Bounds on ⟨1/r₁₂⟩ and ⟨p₁·p₂⟩ in the lowest S state of charges −2, −1, +3 with masses 2, 3, ∞

Particles 1, 2 and 3 have charges −2, −1, +3 and masses 2, 3, ∞, and move in continuous space. With ħ = 1,
H = p₁²/4 + p₂²/6 − 6/r₁ − 3/r₂ + 2/r₁₂,
where r₁ and r₂ are measured from particle 3.
The S sector has L = 0 and even parity. Enclose ⟨1/r₁₂⟩ and ⟨p₁·p₂⟩ in the lowest S state of the exact problem.

Bounds and intervals are rounded outwards (lower ends down, upper ends up), but coefficients to the nearest. Percentages come from the printed bounds.

Let E(h) be the sector's lowest level for H + hO. The exact state of H is a trial function for it, so E(h) ≤ E(0) + h⟨O⟩, and for h > 0
(E(h) − E(0))/h ≤ ⟨O⟩ ≤ (E(0) − E(−h))/h.
Both sides need lower bounds on E(±h), but only an upper bound on E(0), which Rayleigh–Ritz gives. The lower bounds are Temple's E ≥ ⟨H⟩ − σ²/(ρ − ⟨H⟩), with σ² the variance of Lehmann's optimal function. The number ρ bounds the second level of H ± hO from below. It comes from a comparison atom with a fixed centre, by Bazley's projection, which replaces 1/r₁₂ by the inverse of the matrix of r₁₂ on a few hydrogenic states. If each energy is enclosed to within δ, then for small h the interval's width is about |E″|h + 2δ/h, and the two errors balance at h = √(2δ/|E″|). There is no bound where no trial function gets below ρ at one of ±h.

O = 1/r₁₂ in the S state. The functions are
ψ = P(Ω) exp(−12r₁ − 7r₂) + P(Ω − 1) exp(−12r₁ − 9r₂) + P(Ω − 1) exp(−26r₁ − 26r₂),
where each P(n) is any polynomial of degree n in r₁, r₂, r₁₂ (absent for n < 0).
h | ⟨O⟩ at Ω = 2 (18 terms, 0.06 s) | ⟨O⟩ at Ω = 4 (75 terms, 0.8 s) | ⟨O⟩ at Ω = 6 (196 terms, 10 s)
0.2 | [2.6, 5.3] | [3.97, 4.33] | [3.98, 4.32]
0.06 | [0.2, 7.7] | [4.07, 4.25] | [4.10, 4.21]
0.02 | [−8, 16] | [4.03, 4.28] | [4.141, 4.179]
0.006 | [−33, 41] | [3.81, 4.51] | [4.149, 4.171]
0.002 | [−107, 115] | [3.1, 5.2] | [4.142, 4.178]
0.0006 | [−365, 373] | [0.7, 7.6] | [4.10, 4.22]
At h = −0.006, H + hO = 0.25p₁² + (1/6)p₂² − 6/r₁ − 3/r₂ + 1.994/r₁₂. Without the repulsion its second level is 1s2s at −39.375, and projecting on 7 states gives −36.568, which rounds down to ρ = −36.57. The last column's entry at h = 0.006 comes from E(−0.006) ≥ −38.749306, E(0) ≤ −38.724283 and E(0.006) ≥ −38.699384, and the others likewise from bounds that aren't shown. The Ritz functions themselves give ⟨O⟩ = 4.162, 4.160 and 4.160, uncertified. Second differences of Ritz values give |E″| ≈ 1.7, so the balance predicts h ≈ 0.050 at Ω = 4 (δ = 0.0021) and h ≈ 0.0060 at Ω = 6 (δ = 3.1e-5), and is quoted only where it fits the table.

O = p₁·p₂ in the S state.
h | ⟨O⟩ at Ω = 2 (18 terms, 0.07 s) | ⟨O⟩ at Ω = 4 (75 terms, 1 s) | ⟨O⟩ at Ω = 6 (196 terms, 10 s)
0.03 | no bound | no bound | no bound
0.009 | [−26, 35] | [2.15, 3.10] | [2.38, 2.77]
0.003 | [−75, 83] | [1.8, 3.5] | [2.49, 2.65]
0.0009 | [−247, 254] | [0.2, 5.0] | [2.51, 2.63]
0.0003 | [−738, 745] | [−5, 10] | [2.46, 2.69]
0.00009 | [−2458, 2458] | [−21, 26] | [2.22, 2.93]
At h = −0.0009, |p₁·p₂| ≤ (p₁² + p₂²)/2 gives H + hO ≥ 0.24955p₁² + 0.16622p₂² − 6/r₁ − 3/r₂ + 2/r₁₂ (coefficients rounded). Without the repulsion its second level is 1s2s at −39.449, and projecting on 7 states gives −36.629, which rounds down to ρ = −36.63. The last column's entry at h = 0.0009 comes from E(−0.0009) ≥ −38.7266467, E(0) ≤ −38.7242830 and E(0.0009) ≥ −38.7220167, and the others likewise from bounds that aren't shown. The Ritz functions themselves give ⟨O⟩ = 2.60, 2.57 and 2.57, uncertified. Second differences of Ritz values give |E″| ≈ 41, so the balance predicts h ≈ 0.010 at Ω = 4 (δ = 0.0021) and h ≈ 0.0012 at Ω = 6 (δ = 3.1e-5), and is quoted only where it fits the table.

What follows, from the best two ends in each table.
4.149 ≤ ⟨1/r₁₂⟩ ≤ 4.171, a width of 0.53% of its midpoint. By Jensen's inequality ⟨r₁₂⟩ ≥ 0.239.
2.51 ≤ ⟨p₁·p₂⟩ ≤ 2.63, a width of 4.7% of its midpoint. The two momenta are provably positively correlated.